Two-photon Rabi model with a Kerr term: lowest level of a sector

A doublet (σz = ±1, σ₊ = σ₋† = |↑⟩⟨↓|) couples to an untruncated oscillator a. In units of a's quantum,
H = a†a + 0.5σz + 0.02a†²a² + 0.1(a² + a†²)(σ₊ + σ₋).
Enclose the lowest energy E among the states that H connects to |0,↑⟩ (no quanta).

Bounds are rounded outwards (lower ones down, upper ones up). Gaps, misses and percentage errors come from the printed numbers.

a²σ₋ annihilates |0,↑⟩, and a†²σ₋ and a†²σ₊ alternately generate |0,↑⟩, |2,↓⟩, |4,↑⟩, |6,↓⟩, |8,↑⟩, …. In this chain d(n) = ⟨n|H|n⟩ and β(n) = ⟨n−1|H|n⟩², counting sites from 0.
|4j,↑⟩: d(2j) = 4j + 0.5 + 0.02(4j)(4j−1) = 0.32j² + 3.92j + 0.5, β(2j) = 0.01(4j)(4j−1).
|4j+2,↓⟩: d(2j+1) = (4j+2) − 0.5 + 0.02(4j+2)(4j+1) = 0.32j² + 4.24j + 1.54, β(2j+1) = 0.01(4j+2)(4j+1).
Thus d = 0.5, 1.54, 4.74, 6.1, 9.62, 11.3, 15.14, 17.14, … and β = 0, 0.02, 0.12, 0.3, 0.56, 0.9, 1.32, 1.82, ….

For any weight q > 0, a link can lower the energy by at most qψ(n)² + (β/q)ψ(n−1)², by a completed square. So H ≥ diag R, with R(n) = d(n) − q(n) − β(n+1)/q(n+1) and q(0) = 0. The weights q(2j) = 0.5(4j) and q(2j+1) = 0.5(4j+2) give
R(2j) = 0.32j² + 3.92j + 0.5 − 0.5(4j) − 0.02(4j+1) = 0.32j² + 1.84j + 0.48,
R(2j+1) = 0.32j² + 4.24j + 1.54 − 0.5(4j+2) − 0.02(4j+3) = 0.32j² + 2.16j + 0.48.
So R = 0.48, 0.48, 2.64, 2.96, 5.44, … and E ≥ R(0) = 0.48.

Now keep sites 0 to 3 exact. For the tail, q(2j) = 0.8(4j) and q(2j+1) = 0.8(4j+2) give
R(2j) = 0.32j² + 3.92j + 0.5 − 0.8(4j) − 0.0125(4j+1) = 0.32j² + 0.67j + 0.4875,
R(2j+1) = 0.32j² + 4.24j + 1.54 − 0.8(4j+2) − 0.0125(4j+3) = 0.32j² + 0.99j − 0.0975.
Beyond site 3, R(n) ≥ R(4) = 3.1075 ≥ x = 0.4804, so there the pivots of H − x, eliminated inwards by p(n) = d(n) − x − β(n+1)/p(n+1), are at least q(n). From q(4) = 6.4, rounding down:
p(3): 5.6196 − 0.56/6.4 → 5.5321
p(2): 4.2596 − 0.3/5.5321 → 4.2053
p(1): 1.0596 − 0.12/4.2053 → 1.031
p(0): 0.0196 − 0.02/1.031 → 0.0002
All are positive, so E ≥ 0.4804. The state ψ = (100, −14, 1) has Σψ² = 10197 and Σdψ² = 5000 + 301.84 + 4.74 = 5306.58, and the links subtract 2(1400√0.02 + 14√0.12) ≥ 405.6, so ⟨H⟩ ≤ (5306.58 − 405.6)/10197 ≤ 0.4807.

The coupling lowers the level by S = d(0) − E ≈ 0.0194. Each row is a separate certificate, whose pivots keep more digits than the worked ones.
last site kept | lower (pivots) | upper (chain cut there) | gap/S | time
1 | 0.48043 | 0.48112 | 0.036 | 6 ms
2 | 0.4805977 | 0.4806056 | 4.1e-4 | 3 ms
3 | 0.48059881 | 0.48059893 | 6.2e-6 | 3 ms
4 | 0.4805988464 | 0.4805988475 | 5.7e-8 | 4 ms

The bound 0.48 misses by 3.1% of S, of which 46% is ⟨R⟩ − R(0) and 54% the dropped squares. Uncertified, ⟨a†a⟩ ≈ 0.0374 and ⟨σz⟩ ≈ 0.963.

Second-order perturbation theory about site 0 gives 0.5 − 0.02/1.04 ≈ 0.4807692, which is too high by 0.88% of S. Fourth order adds (0.02/1.04²)(0.02/1.04 − 0.12/4.24) ≈ −0.0001677, and the sum, 0.4806015, is too high by 0.014% of S. Without the even links (rotating-wave approximation) the lowest level is in the pair |0,↑⟩, |2,↓⟩, at 1.02 − √(0.52² + 0.02) ≈ 0.4811, which is too high by 2.6% of S.

With the couplings scaled by λ, new round weights, and the miss and S taken from each row's upper bound:
λ | bound from the least R | E | its miss/S
0.25 | 0.4987500 | [0.4987974, 0.4987975] | 4.0%
0.5 | 0.495000 | [0.495181, 0.495182] | 3.8%
1.5 | 0.455000 | [0.455850, 0.455851] | 1.9%
2 | 0.4000 | [0.4202, 0.4203] | 25%
3 | 0.2750 | [0.3110, 0.3111] | 19%